Zero-range trimers of two identical ¹⁷⁴Yb bosons and one ⁸⁸Sr atom

Two identical ¹⁷⁴Yb bosons and one ⁸⁸Sr atom are at rest in the continuum, with orbital angular momentum L = 0. Units are such that ħ²/2m = 44/87 and 1. The ¹⁷⁴Yb–⁸⁸Sr and ¹⁷⁴Yb–¹⁷⁴Yb pairs have zero-range s-wave forces, which act only while the third particle's wave number q is below Λ = 1. The scattering length is a₁ = −50, −100, −3000, ∞, 1000, 200 or 20 for the first, with a₂ = 200. Enclose the trimers' energies E = −B.

Bounds and ranges are rounded outwards (lower ends down, upper ends up), with λ and each entry of Schur's maximum rounded up. Percentage excesses come from the printed bounds.

Counting levels. Below the dimer threshold, the number of levels under −B equals the number of eigenvalues above 1 of the Skorniakov–Ter-Martirosian kernel K(q, q′) on 0 < q < Λ (Birman–Schwinger). With k = ħ²/2m, a pair ij and its spectator l have kinetic energy κp² + νq², where κ = kᵢ + kⱼ and ν = kₗ + kᵢkⱼ/κ, and d(q) is the pair's inverse scattering amplitude. Passing a particle k from a pair κ to a pair κ′ contributes w/(π sin φ) times the Legendre function Q₀(z) = artanh(1/z), where sin φ = k/√(κκ′) and w counts the exchanges:
¹⁷⁴Yb–⁸⁸Sr has κ = 131/87 and ν ≈ 0.8416, so d₁(q) = √(0.5589q² + (87/131)B) − 1/a₁;
¹⁷⁴Yb–¹⁷⁴Yb has κ = 88/87 and ν = 109/87, so d₂(q) = √((109/88)q² + (87/88)B) − 1/a₂;
w = 1 and sin φ ≈ 0.6641 give K₁₁ ≈ 0.4793 Q₀[((131/87)q² + (131/87)q′² + B)/(2qq′)]/√(d₁(q) d₁(q′));
w = √2 and sin φ ≈ 0.4098 give K₁₂ ≈ 1.098 Q₀[((88/87)q² + (131/87)q′² + B)/((88/87)qq′)]/√(d₁(q) d₂(q′)).
K is symmetric, and its other blocks vanish. These decimals are rounded, and everything is calculated from the unrounded κ, ν and sin φ.

Scale invariance. At B = 1/a = 0 and without the cut-off, each block multiplies q^(is − 1/2) by 2w sinh(φs)/[s sin 2φ cosh(πs/2)], with q measured in units of √κ. At s = 0 these form the matrix [1.4628, 1.5974; 1.5974, 0], whose top eigenvalue is at most λ = 2.489. It falls to 1 at s₀ ∈ [1.03395, 1.03396], so when every a is infinite there is an Efimov tower, with energy ratios tending to exp(2π/s₀) ≈ 436. Since Q₀ is positive and falls as B grows, Schur's test rules out levels below −B if d(q) ≥ λq√(ν/κ) for all q < Λ. Take a₁ = 20, where the threshold is at B ≈ 0.003764. The worst q is Λ, so B ≤ max of κ(λΛ√(ν/κ) + 1/a)² − νΛ², that is of 4.66 and 6.54.

Sharper tests. A trace of K² or K⁴ below 1 also excludes levels. For two-sided bounds, K is interpolated at n Gauss points on each of about 5 panels (more at shallower depths). Analyticity bounds the error in the Hilbert–Schmidt norm by a δ ∝ 3⁻ⁿ, and no eigenvalue moves by more. For the lowest level:
test | B ≥ | B ≤ | its excess over the best lower bound | time
Schur's test | – | 6.54 | 9644% | <0.01 s
tr K² < 1 | – | 0.0864 | 29% | 0.05 s
tr K⁴ < 1 | – | 0.068374 | 1.9% | 0.04 s
n = 7, δ ≈ 0.081 | 0.048 | 0.094 | 40% | 0.06 s
n = 10, δ ≈ 0.0030 | 0.0662 | 0.0680 | 1.3% | 0.08 s
n = 14, δ ≈ 3.7×10⁻⁵ | 0.067110 | 0.067131 | 0.016% | 0.09 s
n = 19, δ ≈ 1.5×10⁻⁷ | 0.06712032 | 0.06712052 | 0.00030% | 0.2 s
At that level K's largest eigenvalues in size are about 1.000, −0.388, 0.174, −0.060 and 0.031; all but the 1 are slack in the traces. The leading eigenvector is 72% ¹⁷⁴Yb–⁸⁸Sr and 28% ¹⁷⁴Yb–¹⁷⁴Yb. As the depth below threshold shrinks, the three highest eigenvalues rise (uncertified; the trace runs over all, unrounded):
depth | first | second | third | tr K²
6 | 0.0343 | 0.00011 | 5.6×10⁻⁷ | 0.001369
0.6 | 0.3465 | 0.0172 | 0.00107 | 0.1398
0.06 | 1.016 | 0.1804 | 0.0330 | 1.225
0.006 | 1.654 | 0.5180 | 0.1489 | 3.412
0.0006 | 2.205 | 0.8550 | 0.2880 | 6.213
6×10⁻⁶ | 2.811 | 1.126 | 0.4001 | 9.915
6×10⁻⁸ | 2.915 | 1.162 | 0.4146 | 10.60

The spectrum, with n = 19 (14 for the last column) and up to five levels. Depths are measured from the threshold.
a₁ | threshold B | depths of the levels | any other is shallower than
−50 | 2.529×10⁻⁵ | [0.03928, 0.03929] | 3×10⁻⁹
−100 | 2.529×10⁻⁵ | [0.04277, 0.04278]; [7.813×10⁻⁶, 7.814×10⁻⁶] | 3×10⁻⁹
−3000 | 2.529×10⁻⁵ | [0.04629, 0.04630]; [0.0001077, 0.0001078] | 3×10⁻⁹
∞ | 2.529×10⁻⁵ | [0.04641, 0.04642]; [0.0001137, 0.0001138] | 3×10⁻⁹
1000 | 2.529×10⁻⁵ | [0.04679, 0.04680]; [0.0001327, 0.0001328] | 3×10⁻⁹
200 | 3.764×10⁻⁵ | [0.04828, 0.04829]; [0.0002140, 0.0002141] | 4×10⁻⁹
20 | 0.003764 | [0.06335, 0.06336]; [0.0001301, 0.0001302] | 4×10⁻⁷